Is there a bond in the 3dπ state of LiH³⁺?

An electron in ℝ³ has H = −½Δ − 3/r_A − 1/r_B in atomic units, with A and B fixed R apart. In ξ = (r_A+r_B)/R and η = (r_B−r_A)/R, the level that becomes 3d in the united atom, 3dπ, has axial angular momentum m = 1, no node in ξ and one node in η. With its energy E(R), does W = E + 3/R have a well, or dip under its limit at infinite R?

Bounds are rounded outwards (lower ones down, upper ones up), with distances after "good to" rounded up. The percentage and the limit on t come from the printed numbers, and are rounded down.

2pπ and 3dπ never cross, so at large R they end at −9/8 (n = 2 on A) and −1/2 (n = 3 on A), 3dπ with parabolic numbers n₁ = 0, n₂ = 1. There W ≈ −1/2 + 2/R − 3/(2R²) + 1/R³ (uncertified), which repels at long range through the charges 1 and 2 of the fragments.

With E = −2p²/R², 2r_Ar_B(H−E) is the sum of X = −∂(ξ²−1)∂ + 1/(ξ²−1) + p²(ξ²−1) − 4Rξ on ξ > 1 and Y = −∂(1−η²)∂ + 1/(1−η²) + p²(1−η²) − 2Rη on |η| < 1. X's lowest eigenvalue α and Y's second β grow with p and cancel at the level, so 3dπ lies above a trial energy exactly when α + β > 0 there. On Laguerre and Legendre series, X and Y are diagonal plus a sum of squares. Dropping the squares beyond a cut gives exact floors under α and β, and zeroing the coefficients beyond it gives ceilings. At R = 4.6, cuts at N Laguerre and L Legendre terms give:
N | L | W ≥ | W ≤ | above −1/2?
2 | 3 | −0.304 | −0.076 | yes
2 | 5 | −0.142 | −0.115 | yes
2 | 7 | −0.118 | −0.116 | yes

By the virial theorem the product RE falls as R grows, with slope −⟨−½Δ⟩. So a floor under E at R keeps W ≥ −1/2 inwards as far as (RE + 3)/(−1/2). From R = 50:
E(50) ≥ −0.521, so RW ≥ 50×(−0.521) + 3 = −23.05, good to 46.1.
E(46.1) ≥ −0.523, so RW ≥ 46.1×(−0.523) + 3 = −21.1103, good to 42.3.
E(42.3) ≥ −0.525, so RW ≥ 42.3×(−0.525) + 3 = −19.2075, good to 38.5.
E(38.5) ≥ −0.527, so RW ≥ 38.5×(−0.527) + 3 = −17.2895, good to 34.6.
E(34.6) ≥ −0.531, so RW ≥ 34.6×(−0.531) + 3 = −15.3726, good to 30.8.
E(30.8) ≥ −0.535, so RW ≥ 30.8×(−0.535) + 3 = −13.478, good to 27.
E(27) ≥ −0.54, so RW ≥ 27×(−0.54) + 3 = −11.58, good to 23.2.
E(23.2) ≥ −0.546, so RW ≥ 23.2×(−0.546) + 3 = −9.6672, good to 19.4.
E(19.4) ≥ −0.556, so RW ≥ 19.4×(−0.556) + 3 = −7.7864, good to 15.6.
E(15.6) ≥ −0.571, so RW ≥ 15.6×(−0.571) + 3 = −5.9076, good to 11.9.
E(11.9) ≥ −0.595, so RW ≥ 11.9×(−0.595) + 3 = −4.0805, good to 8.2.
E(8.2) ≥ −0.644, so RW ≥ 8.2×(−0.644) + 3 = −2.2808, good to 4.6.
E(4.6) ≥ −0.769, so RW ≥ 4.6×(−0.769) + 3 = −0.5374, good to 1.1.
E(1.1) ≥ −0.902, so RW ≥ 1.1×(−0.902) + 3 = 2.0078, which isn't negative.
These 14 steps (0.1 s) prove W ≥ −1/2 for all R ≤ 50. They exclude neither a well above −1/2 nor one beyond 50. The 2/R alone would allow steps of 2/(1/2) ≈ 4; the first is 3.9, and the shortest but the last 3.5.

At R = 4.6, E ≤ −0.7688 lies at least 0.268 under −1/2, which is at least 41% of the repulsion 3/4.6. Multiplying both charges by t and dividing R by t multiplies E by t² and the repulsion by t³, so 3dπ would dip under its limit for t < 0.41.